Stark shift of isobutyric acid at 15 kV/cm

Treat isobutyric acid (SMILES CC(C)C(=O)O), with the dihedrals O(terminal)–C–C–H near 125° and O–C–O–H near 0°, as a rigid rotor with principal axes a, b and c, ignoring nuclear spin and any torsion or inversion (whose tunnelling can average away a component of a real dipole). Its calculated dipole (B3LYP/def2-SVPD) is 0.61 D along the a axis, 1.53 D along the b axis and 0.62 D along the c axis. With no angular momentum about the field, a state is a function of the field's direction n = (x, y, z) in the frame (a, b, c). In GHz, with its rounded rotational constants, a coupling of 0.5034 per D·kV/cm and L = −i n×∇ on the unit sphere,

H = 4.9 L_x² + 3.14 L_y² + 2.18 L_z² − 4.6x − 11.6y − 4.7z.

Bound its lowest eigenvalue E, and how well 15 kV/cm orients the dipole. All claims are about this model, not about experiment.

Bounds, including derived ones and any figure marked "at least", are rounded outwards (lower ones down, upper ones up), and the field term's minimum is rounded down. Gaps and percentages come from the printed bounds.

The field term alone gives E ≥ −13.3346. To use the kinetic energy, take Barta's bound E ≥ min Hψ/ψ with ψ = exp(k·n). The linear part of this local energy is (5.32k_x − 4.6)x + (7.08k_y − 11.6)y + (8.04k_z − 4.7)z, and the rest is −4.9(n×k)_x² − 3.14(n×k)_y² − 2.18(n×k)_z². Cancelling the linear part, with k ≈ (0.865, 1.64, 0.585), proves E ≥ −17.2, worse than before. The better choice k = (0.4, 0.86, 0.326) has

Hψ/ψ ≈ −2.472x − 5.511y − 2.079z − 1.946x² + 1.5xy + 0.819xz − 0.87y² + 2.748yz − 4.126z².

Add 4.64(x² + y² + z² − 1), which is zero, and complete the squares:

2.694(x + 0.2784y + 0.152z − 0.4588)² + 3.562(y + 0.3537z − 0.6771)² + 0.005737(z + 0.235)² − 6.84.

Done in exact fractions, this gives E ≥ −6.85.

From above, k = (0.54, 1.13, 0.4) has |⟨n⟩| = coth 2|k| − 1/(2|k|) = 0.630149, with |k| = 1.31472, and energy (0.630149/1.31472)(2.66·0.54² + 3.54·1.13² + 4.02·0.4² − 4.6·0.54 − 11.6·1.13 − 4.7·0.4). Hence E ≤ −5.527.

For a convergent ladder, keep the spherical harmonics up to J, and within the rest replace the field term by its minimum, about −13.3346. That lowers H and leaves only shell J + 1 coupled; higher shells lie above 2.18(J + 2)(J + 3) − 13.3346. At J = 0 the coupled levels solve E = −4.6²/[3(−8.01 − E)] − 11.6²/[3(−6.25 − E)] − 4.7²/[3(−5.29 − E)], and the bound is the least of all these.

J | lower | Ritz (upper) | gap/|E| | time
0 | −12 | 0 | 215% | 5 ms
1 | −6.3 | −4.9 | 25% | 5 ms
2 | −5.602 | −5.560 | 0.75% | 5 ms
3 | −5.58854 | −5.58792 | 0.011% | 5 ms
4 | −5.5884061 | −5.5884015 | 8.2×10⁻⁵% | 6 ms
5 | −5.5884054 | −5.5884053 | 1.8×10⁻⁶% | 8 ms

So the exponentials miss E by 23% from below and 1.1% from above, and the ladder passes them at J = 1 and J = 2. Second-order perturbation theory, −(4.6²/5.32 + 11.6²/7.08 + 4.7²/8.04)/3 = −8.58, is too low by at least 2.9. Harmonic libration about the field, with quanta 7.849 and 11.17, gives half their sum less 13.3346, or −3.825, too high by at least 1.7. Taken alone, the dipole along a gives [−1.1498, −1.1497], the dipole along b gives [−4.4652, −4.4651] and the dipole along c gives [−0.85135, −0.85134]; their sum is too low by at least 0.87.

E is concave in the field, and its slope against the relative field is −√(4.6² + 11.6² + 4.7²)⟨cos⟩, for the angle between dipole and field. At 14.85 and 15.15 kV/cm it is at least −5.50398 and −5.6731, against at most −5.5884 midway. So (−5.50398 + 5.5884)/0.01 ≤ √(4.6² + 11.6² + 4.7²)⟨cos⟩ ≤ (−5.5884 + 5.6731)/0.01, and for isobutyric acid ⟨cos⟩ lies in [0.6330, 0.6352]. The last Ritz state has ⟨n⟩ = (0.258, 0.545, 0.201), uncertified, for a dipole along (0.345, 0.87, 0.352). The next eigenvalue of this H, 5.32 above E without a field, lies in [2.732107, 2.732108] by the last row's matrices, which is 8.32051 to 8.32052 above it.

Gaps and ratios use the printed bounds unless stated. Intermediate decimals and uncertified values are each rounded from full precision, but the libration estimate uses the printed ones. The comparisons with E use the table's best bounds, which are tighter than the worked exponentials'.